A ring of 13 squares around 1/6 of a flux quantum

A B C D ·
E ○ ○ F ·
G ○ H I J
K L M · ·

A flux f = 1/6 threads the hole ○, and the lettered unit squares are field-free, with Neumann walls. Bound the lowest eigenvalue λ₁ of the continuum magnetic Laplacian.

Bounds, including those on the difference between two levels, are rounded outwards (lower ones down, upper ones up). Gaps and that difference come from the printed bounds.

For an upper bound, let ψ have constant modulus, and let its phase change only across the strips from the hole to the outside: B, C, E, F, G and L of length 1; HM of length 2; HIJ of length 3. They cross at right angles in H, and add like resistors, to Σ1/length = 41/6, so λ₁ ≤ (π/3)²/(13×41/6) ≤ 0.0124.

From below, split ψ into its means on the squares and a remainder, which costs at least π². That gives 1/λ₁ ≤ 1/a + 1/π², where a is the lowest level of the squares' graph Laplacian, with the phase π/3 on KL. Less 0.00701, that matrix has these Gaussian pivots:

square | neighbours | diagonal | pivot
A | B E | 1.99299 | 1.993
B | A C | 1.99299 | 1.491
C | B D | 1.99299 | 1.322
D | C F | 1.99299 | 1.237
E | A G | 1.99299 | 1.184
F | D I | 1.99299 | 1.149
G | E K | 1.99299 | 1.122
H | I M | 1.99299 | 1.993
I | F H J | 2.99299 | 1.600
J | I | 0.99299 | 0.368
K | G L | 1.99299 | 1.071
L | K M | 1.99299 | 1.060
M | H L | 1.99299 | 9.4×10⁻⁵

All 13 are positive, so a > 0.00701 and λ₁ ≥ 0.00700. On Crouzeix–Raviart triangles of diameter h:

h | edges | Liu's bound | linear Ritz | gap/Ritz | time
1 | 91 | 0.0080 | 0.0102 | 22% | 20 ms
1/2 | 338 | 0.00849 | 0.00933 | 9.0% | 40 ms
1/4 | 1300 | 0.00871 | 0.00905 | 3.8% | 70 ms
1/8 | 5096 | 0.00880 | 0.00894 | 1.6% | 0.3 s

Given Liu's bound on a higher level, Lehmann–Goerisch with quartic elements encloses two.

f | graph bound | given | λ₁ | λ₂ | strips' bound
1/10 | 0.00251 | λ₃ ≥ 0.376 | 0.003198 to 0.003199 | 0.2474 to 0.2475 | 6π²/13325 ≤ 0.00445
1/6 | 0.00700 | λ₃ ≥ 0.414 | 0.008870 to 0.008871 | 0.2161 to 0.2162 | 2π²/1599 ≤ 0.0124
1/5 | 0.00998 | λ₃ ≥ 0.433 | 0.01275 to 0.01276 | 0.2004 to 0.2006 | 24π²/13325 ≤ 0.0178
3/10 | 0.0225 | λ₃ ≥ 0.494 | 0.02853 to 0.02854 | 0.1560 to 0.1561 | 54π²/13325 ≤ 0.0400
2/5 | 0.0397 | λ₃ ≥ 0.548 | 0.04997 to 0.04998 | 0.1169 to 0.1170 | 96π²/13325 ≤ 0.0712
9/20 | 0.0496 | λ₃ ≥ 0.567 | 0.06181 to 0.06182 | 0.1006 to 0.1007 | 243π²/26650 ≤ 0.0900
1/2 | 0.0571 | λ₃ ≥ 0.574 | 0.06915 to 0.06916 | 0.09184 to 0.09186 | 6π²/533 ≤ 0.112

At f = 1/2 they avoid crossing by 0.0226 to 0.0228, and the lower quartic state has these probabilities, in percent and uncertified:

 0.3  2.0  5.6  9.2    ·
 0.2    ○    ○ 12.1    ·
 2.2    ○ 13.2 14.4 15.9
 5.0  8.2 11.7    ·    ·